Four polarized electrons on a sphere around a monopole

Four polarized electrons move on a continuous sphere of radius R = 1 bohr, pierced evenly by six flux quanta (all Landau levels, no Zeeman term). In units of R and ħ²/mR², and with kinetic momenta π, H = Σ½πᵢ² + ΣV over six pairs, with V = 1/r along the chord r. E is the lowest level with L = 6.

Bounds are rounded outwards (lower ones down, upper ones up). Gaps come from the printed numbers.

Shells l = 3, 4, 5, 6, … have energies 1.5, 5.5, 10.5, 16.5, … This symmetry first occurs in the configuration (3)⁴, and has 1, 4, 9, 4, 7, 19, 5, … multiplets at kinetic energies 6, 10, 14, 15, 18, 19, 21, … So r ≤ 2 gives E ≥ 6 + 6 × 0.5 = 9.

In Legendre polynomials 1/r = ΣPₖ and r = 4/3 − (4/5)P₁ − (4/21)P₂ − (4/45)P₃ − (4/77)P₄ − … By exchange symmetry and angular momentum J, that state and the first of some other symmetries have these numbers of pairs.
pair | J | ⟨1/r⟩ = ⟨P₀⟩ + ⟨P₁⟩ + … | ⟨r⟩ | L = 6 | L = 4 | L = 3 | L = 2
(3)², antisymmetric | 1 | 1 − 11/16 + 5/16 − 1/12 + 1/132 + … = 315/572 | 119/65 | 3/7 | 17/14 | 9/14 | 12/7
(3)², antisymmetric | 3 | 1 − 3/8 − 5/72 + 1/12 − 1/132 + … = 1615/2574 | 1.6397 | 5/3 | 5/3 | 3 | 5/3
(3)², antisymmetric | 5 | 1 + 3/16 − 25/144 − 1/12 − 17/1452 + … ≈ 0.91833 | 1.2244 | 82/21 | 131/42 | 33/14 | 55/21
For L = 6, first order is 6 + 1 × (0.2360 + 1.0457 + 3.5859), so E ≤ 10.868. Bazley's V ≥ Π(ΠV⁻¹Π)⁻¹Π, with Π projecting on this configuration, puts 1/⟨r⟩ for ⟨1/r⟩, giving 6 + 1 × (0.2341 + 1.0164 + 3.1891) ≈ 10.440, but the untouched levels start at 10, so only that much is proved.

Projecting V + c on all products under a kinetic cut leaves the others above cut − 6c. For example 1/(V + 4.2) ≈ 0.197 − 0.0280P₁ − 0.0209P₂ − 0.0163P₃ − … Against Rayleigh–Ritz there, relative to the Coulomb shift 4.79:
cut | multiplets | c | lower | upper | gap | time
14 | 5 | 0.5 | 10.680 | 10.810 | 2.7% | 30 ms
19 | 25 | 1.3 | 10.749 | 10.797 | 1.0% | 0.11 s
23 | 51 | 2 | 10.767 | 10.793 | 0.54% | 0.20 s
29 | 143 | 3 | 10.776 | 10.791 | 0.31% | 0.65 s
36 | 297 | 4.2 | 10.7807 | 10.7894 | 0.18% | 2.1 s
At the last cut c = 0 would give 10.7672. Altogether 10.7807 ≤ E ≤ 10.7894. In the trial state's main configurations, the projected (and trial) state has weight 0.985 (0.985) in (3)⁴, 0.013 (0.013) in (3)³(4) and 0.001 (0.001) in (3)²(4)², and its pairs average P₁ ≈ −0.067 (−0.068), P₂ ≈ −0.110 (−0.111) and P₃ ≈ −0.034 (−0.034).

The same method encloses those other symmetries' lowest levels.
symmetry | first in | first order | lowest level | against E
L = 4 | (3)⁴ | 6 + 1 × (0.6687 + 1.0457 + 2.8643) ≈ 10.579 | [10.514, 10.526] | 0.2547 to 0.2754 below
L = 3 | (3)⁴ | 6 + 1 × (0.3540 + 1.8823 + 2.1646) ≈ 10.401 | [10.3520, 10.3608] | 0.4199 to 0.4374 below
L = 2 | (3)⁴ | 6 + 1 × (0.9441 + 1.0457 + 2.4052) ≈ 10.395 | [10.356, 10.367] | 0.4137 to 0.4334 below